³³Si in Elliott's model with pairing: Casimir bounds

³³Si is modelled as six protons and eleven neutrons in the sd shell, a finite basis of six oscillator orbitals, outside ¹⁶O. In MeV,
H = −0.05 Q·Q − 0.4 P,
where Q = Σ √(16π/5) r²Y₂ is Elliott's quadrupole operator within the shell (oscillator length 1), and P is isovector pairing, which has the eigenvalue 6 on one fully coherent L = S = 0 pair. Bound the ground-state energy E.

After allowing for any numerical error, bounds are rounded outwards (lower ones down, upper ones up). Gaps come from the printed numbers.

E is at least the sum of the terms' separate minima, which group theory bounds. Q·Q = 4C − 3L(L + 1) ≤ 4C, with the SU(3) Casimir C = λ² + μ² + λμ + 3λ + 3μ. The orbital symmetry is a Young diagram of 17 boxes, with at most four columns (for the four spin–isospin states), the first two holding at least 11. Its greatest C comes from giving its rows to orbitals (n_z, n_x, n_y) in an extreme order, with λ = Σ(n_z − n_x) and μ = Σ(n_x − n_y). For [4 4 4 2 2 1],
4·(2,0,0) + 4·(1,1,0) + 4·(0,2,0) + 2·(1,0,1) + 2·(0,1,1) + (0,0,2) = (14, 14, 6), so (λ, μ) = (0, 8) and C = 88.
Another order gives 4·(2,0,0) + 4·(1,1,0) + 4·(1,0,1) + 2·(0,2,0) + 2·(0,1,1) + (0,0,2) = (16, 10, 8), so (λ, μ) = (6, 2) and C = 76.
The six diagrams are:
diagram | quanta | (λ, μ) | C | −0.2 C
[4 4 4 2 2 1] | (14, 14, 6) | (0, 8) | 88 | −17.6
[4 4 3 3 2 1] | 4·(2,0,0) + 4·(1,1,0) + 3·(1,0,1) + 3·(0,2,0) + 2·(0,1,1) + (0,0,2) = (15, 12, 7) | (3, 5) | 73 | −14.6
[4 4 3 2 2 2] | 4·(2,0,0) + 4·(1,1,0) + 3·(1,0,1) + 2·(0,2,0) + 2·(0,1,1) + 2·(0,0,2) = (15, 10, 9) | (5, 1) | 49 | −9.8
[4 3 3 3 3 1] | 4·(2,0,0) + 3·(1,1,0) + 3·(1,0,1) + 3·(0,2,0) + 3·(0,1,1) + (0,0,2) = (14, 12, 8) | (2, 4) | 46 | −9.2
[4 3 3 3 2 2] | 4·(2,0,0) + 3·(1,1,0) + 3·(1,0,1) + 3·(0,2,0) + 2·(0,1,1) + 2·(0,0,2) = (14, 11, 9) | (3, 2) | 34 | −6.8
[3 3 3 3 3 2] | 3·(2,0,0) + 3·(1,1,0) + 3·(1,0,1) + 3·(0,2,0) + 3·(0,1,1) + 2·(0,0,2) = (12, 12, 10) | (0, 2) | 10 | −2

The SO(5) quasi-spin Casimir gives P = (17 − v)(13 − v)/8 + [t(t + 1) − T(T + 1)]/2, when v nucleons of isospin t are unpaired. For T ≥ 5/2, its greatest values are 20 at (v, t, T) = (1, 1/2, 5/2), 33/2 at (1, 1/2, 7/2), 15 at (3, 3/2, 5/2), 27/2 at (3, 1/2, 5/2) and 12 at (5, 5/2, 5/2). Together, E ≥ −17.6 − 0.4·20 = −25.6 MeV.

The density-matrix conditions DQG (⟨O†O⟩ ≥ 0 for O quadratic in the nucleon operators) and T1, T2 (⟨O†O + OO†⟩ ≥ 0 for cubic O), averaged over isospin with ⟨T²⟩ ≥ 35/4, treat the terms together. The caps Q·Q ≤ 352 and P ≤ 20 can be added to them. Gaps to the best upper bound are shares of the quadrupole energy's cap, 17.6 MeV, and the relaxations' means are uncertified.
method | bound | gap | ⟨Q·Q⟩ | ⟨P⟩ | time
separate minima | ≥ −25.60 | 14% | – | – | –
DQG | ≥ −32.78 | 54% | 474.43 | 22.64 | 90 ms
DQG, caps | ≥ −25.60 | 14% | 352.00 | 20.00 | 80 ms
DQG, T1, T2 | ≥ −27.98 | 27% | 400.78 | 19.85 | 0.8 s
DQG, T1, T2, caps | ≥ −25.60 | 14% | 352.00 | 20.00 | 0.6 s
Hartree–Fock | ≤ −19.67 | – | 305.66 | 10.99 | 0.1 s
diagonalization | ≤ −23.20 | – | 336.98 | 15.89 | 0.3 s

The DQG optimum exceeds Q·Q's cap by 122.43 and P's cap by 2.64. Adding one cap alone raises its bound to −26.91 for Q·Q and −32.35 for P. With T1 and T2, the optimum exceeds Q·Q's cap by 48.78. Bounding only the mean of T² admits states of lower isospin, for which these caps needn't hold. In the best trial state, the terms fall short of their caps by 0.05·(352 − 336.98) ≈ 0.75 MeV (Q·Q) and 0.4·(20 − 15.89) ≈ 1.64 MeV (P). In all, −25.60 ≤ E ≤ −23.20 MeV. Any other diagram raises the separate minima by at least 3, and E is at most 2.4 above them, so the ground state has weight at least 1 − 2.4/3 ≥ 0.20 in [4 4 4 2 2 1].